One electron on the bare nuclei of C₄H₁₀Si (SMILES C=CC(C)[SiH3])

The 15 nuclei of C₄H₁₀Si are fixed by this idealized Z-matrix, in bohr and degrees:
C1
C2 C1 2.55
C3 C2 2.85 C1 124
C4 C3 2.9 C2 109 C1 −115
Si5 C3 3.6 C2 113 C1 115
H6 C1 2.05 C2 121 C3 180
H7 C1 2.05 C2 122 C3 0
H8 C2 2.05 C1 118 H6 0
H9 C3 2.05 C2 109 C1 0
H10 C4 2.05 C3 111 C2 55
H11 C4 2.05 C3 111 C2 175
H12 C4 2.05 C3 112 C2 −65
H13 Si5 2.8 C3 110 C2 180
H14 Si5 2.8 C3 111 C2 −60
H15 Si5 2.8 C3 110 C2 60
One nonrelativistic electron in ℝ³ has H = −½Δ − Σ Zᵢ/rᵢ in atomic units. We enclose the deepest levels of this ion, C₄H₁₀Si⁴⁷⁺.

Bounds are rounded outwards (lower ones down, upper ones up). Percentages come from the printed numbers.

Near a nucleus Z, the other 14 attract by Φ + U₁ + U₂ + …, where the multipole Uₗ has the angular mean square (Mₗrˡ)²/(2l+1), so M₁ is the field. Its 1s level should be near e = −Z²/2 − Φ. Distances are shown rounded, but all sums use them unrounded.
Si5: Φ = 6/7.33 + 6/5.39 + 6/3.6 + 6/5.51 + 1/8.97 + 1/7.85 + 1/6.04 + 1/4.55 + 1/7.32 + 1/5.85 + 1/5.996 + 3×1/2.8 ≈ 6.856, so e ≈ −104.856. The fields, 0.46 from C3, 0.21 from C2, 0.20 from C4, 0.13 from H13 and 10 more, combine to M₁ = 0.929; M₂ = 0.160 and M₃ = 0.070.

Cutting space into disjoint balls and their exterior, with Neumann conditions, lowers every level. For a nucleus alone in a ball of radius d, the slopes of hydrogen's regular s and p solutions at Zd give floors, in units of Z²: Si (d = 1) has its first two levels above −0.501×196 and −0.127×196; C (d = 0.7) has no level under −0.522×36; H (d = 0.6) has no level under −2.557. In Si5's ball the others attract by at most Σ Z/(distance − 1) ≈ 6/6.33 + 6/4.39 + 6/2.6 + 6/4.51 + 1/7.97 + 1/6.85 + 1/5.04 + 1/3.55 + 1/6.32 + 1/4.85 + 1/4.996 + 3×1/1.8, which rounds up to 9.0. The exterior's potential is harmonic, so it is lowest on some ball's surface. For each ball, here are that attraction, the floors under its first two levels, and the floor under the potential on its surface.
ball | others | first | second | surface
C1 | 10.8 | −29.6 | – | −19.4
C2 | 13.3 | −32.1 | – | −21.9
C3 | 14.8 | −33.6 | – | −23.4
C4 | 11.7 | −30.5 | – | −20.3
Si5 | 9.0 | −107.2 | −33.9 | −23.0
H9 (the worst H) | 14.5 | −17.1 | – | −16.2
So at most one level lies under ρ = −33.9, set by Si5's second level, and the ground energy is at least −107.2, against −1152 for the united atom. The balls tried give no ρ a full hartree above the 1s levels of C, so those aren't enclosed.

With that count, Temple's lower bound lies about σ²/(−33.9 − e) under the energy of a trial function with variance σ². A plain 1s has σ² ≈ M₁²/Z² + 9M₂²/2Z⁴ + 45M₃²/Z⁶. The factor 1 + Σ Uₗ(1/(lZ²) + r/((l+1)Z)), over l ≤ L, cancels those multipoles and gains about 9M₁²/4Z⁴ + 15M₂²/2Z⁶ + 525M₃²/8Z⁸.
Si5: σ² ≈ 0.929²/196 + 0.160²/8537 + 0.070²/167323 ≈ 0.0044, and with every remainder bounded it is at most 0.0045, costing 0.0045/71.0 = 6.3×10⁻⁵. Polarizing gains 5.1×10⁻⁵ + 2.5×10⁻⁸ + 2.2×10⁻¹⁰, and leaves σ² ≤ 3.4×10⁻⁶, 5.0×10⁻⁸, 1.9×10⁻⁸ for L = 1, 2, 3.

Temple's and Ritz's bounds take 0.1 s of interval arithmetic. The table has the level's enclosure without polarization, its widths before rounding as L grows, and the best enclosure.
level | near | L=0 | widths at L=1, 2, 3 | best | width/Φ
1 | Si5 | [−104.856421, −104.856358] | 5×10⁻⁸, 7×10⁻¹⁰, 2×10⁻¹⁰ | [−104.856408597, −104.856408596] | 1×10⁻⁸%

To more digits Si5's e is in [−104.8563581, −104.8563580], so level 1 lies between 5.04×10⁻⁵ and 5.06×10⁻⁵ below it. The balls' −107.2 was 2.2% too low.